The first electron miniband of an InGaAs-based superlattice with seven layers in 22.2 nm

At zero in-plane momentum, an electron's envelope u(z) has H = −(d/dz) p (d/dz) + V, with p = (38.1/m) meV nm² for a relative mass m. These model layers repeat without end:

layer | material | d (nm) | V (meV) | m
1 | In0.52Al0.48As | 2 | 520 | 0.075
2 | In0.53Ga0.47As | 7 | 0 | 0.043
3 | In0.52Al0.48As | 1 | 520 | 0.075
4 | In0.53Ga0.47As | 6 | 0 | 0.043
5 | In0.52Al0.48As | 1.2 | 520 | 0.075
6 | In0.53Ga0.47As | 4 | 0 | 0.043
7 | InP | 1 | 240 | 0.08

Enclose miniband 1 for all Bloch vectors, in meV.

All bounds are rounded outwards (lower ones down, upper ones up). Widths, gaps and percentages come from the printed bounds.

A free (Neumann) cut lets u jump, so it can only lower the levels. A hard (Dirichlet) one forces u = 0, and can only raise them. Neither leaves any dependence on the Bloch vector. Cutting all seven interfaces leaves boxes with levels V + p(jπ/d)², from j = 0 if free and j = 1 if hard. Here p ≈ 508.0, 886.05, 508.0, 886.05, 508.0, 886.05, 476.25 and pπ²/d² ≈ 1253, 178.5, 5014, 242.9, 3482, 546.6, 4700. Rounded outwards, the free levels start 0, 0 and the hard ones 179, 243.

Cutting through the middles of layers 1, 3 and 5 leaves three wells.

between layers | lowest free levels ≥ | lowest hard levels ≤
1 and 3 | 57.0, 263.6 | 105.9, 431.9
3 and 5 | 60.5 | 147.1
5 and 1 | 105.0 | 180.2

Sorted, these put miniband 1 in [57.0, 105.9] and miniband 2 above 60.5, which doesn't separate them.

Each level is certified by a count. A layer's solution with end values u and w gives ⟨H − E⟩ = a(u² + w²) − 2buw, where q = √(|E − V|/p), a = pq cot qd and b = pq/sin qd (hyperbolic if E < V). Adding these forms gives an exact Schur complement, a cyclic matrix in which neighbouring interfaces couple by −b (the last by +b if u is antiperiodic). So the levels below E number Σ ⌊qd/π⌋, over layers with E > V, plus that matrix's negative pivots (Wittrick–Williams).

By Floquet theory the bottom of miniband 1 is the first periodic level. At E = 64.2, with p and q unrounded in the later columns:

layer | E − V | q | qd | a | b
1 | −455.8 | 0.9472 | 1.894 | 503.47 | 148.09
2 | 64.2 | 0.2692 | 1.884 | −77.31 | 250.72
3 | −455.8 | 0.9472 | 0.947 | 651.56 | 439.30
4 | 64.2 | 0.2692 | 1.615 | −10.57 | 238.74
5 | −455.8 | 0.9472 | 1.137 | 591.66 | 344.26
6 | 64.2 | 0.2692 | 1.077 | 128.47 | 270.90
7 | −175.8 | 0.6076 | 0.608 | 533.46 | 448.16

From the interface before layer 1, the diagonal is 1036.93, 426.16, 574.25, 640.99, 581.09, 720.13, 661.93 and the corner entry −448.16. These rounded entries have pivots 1037, 405, 419, 180, 265, 273, 4.9, of the same signs as the exact ones, so the count is 0 + 0 = 0 and the bottom is above 64.2.

The top of miniband 1 is the first antiperiodic level. At E = 66.3:

layer | E − V | q | qd | a | b
1 | −453.7 | 0.9450 | 1.890 | 502.50 | 148.43
2 | 66.3 | 0.2735 | 1.915 | −86.83 | 257.46
3 | −453.7 | 0.9450 | 0.945 | 650.93 | 439.58
4 | 66.3 | 0.2735 | 1.641 | −17.11 | 242.98
5 | −453.7 | 0.9450 | 1.134 | 590.94 | 344.58
6 | 66.3 | 0.2735 | 1.094 | 125.14 | 272.77
7 | −173.7 | 0.6039 | 0.604 | 532.79 | 448.49

From the interface before layer 1, the diagonal is 1035.29, 415.67, 564.10, 633.82, 573.83, 716.08, 657.93 and the corner entry 448.49. These rounded entries have pivots 1035, 394, 396, 146, 169, 14.2, −528, of the same signs as the exact ones, so the count is 0 + 1 = 1 and the top is below 66.3.

Bisecting on the same count gives the levels for each choice of cut:

cut at | bottom ≥ | top ≤ | excess over the last row's width | time
every interface | 0 | 179 | 8940% | –
every barrier | 57.0 | 105.9 | 2370% | 0.2 s
middle of layer 1 only | 61.76 | 68.42 | 236% | 94 ms on average
middle of layer 2 only | 58.7 | 84.5 | 1203% | –
middle of layer 3 only | 61.7 | 94.6 | 1562% | –
middle of layer 4 only | 60.1 | 77.4 | 774% | –
middle of layer 5 only | 61.12 | 69.65 | 331% | –
middle of layer 6 only | 63.81 | 66.89 | 56% | –
middle of layer 7 only | 62.63 | 66.22 | 81% | –
no cut | 64.23 | 66.21 | – | 74 ms

The free cut in layer 5 loses about 3.1 at the bottom. Adding γu² just after it and subtracting γu² just before it changes nothing in the uncut crystal, but makes the bound 63.26 at γ = −89, 64.22 at γ = −180 and 2.59 at γ = −360 meV nm. These γ are chosen from the uncut crystal's edge state, as about half, once and twice its p(du/dz)/u ≈ −178 there.

With no cut, the bottom is also at most 64.24 and the top at least 66.20, so the width lies in [1.96, 1.98]. Miniband 2 starts in [96.30, 96.31], so the gap above lies in [30.09, 30.11].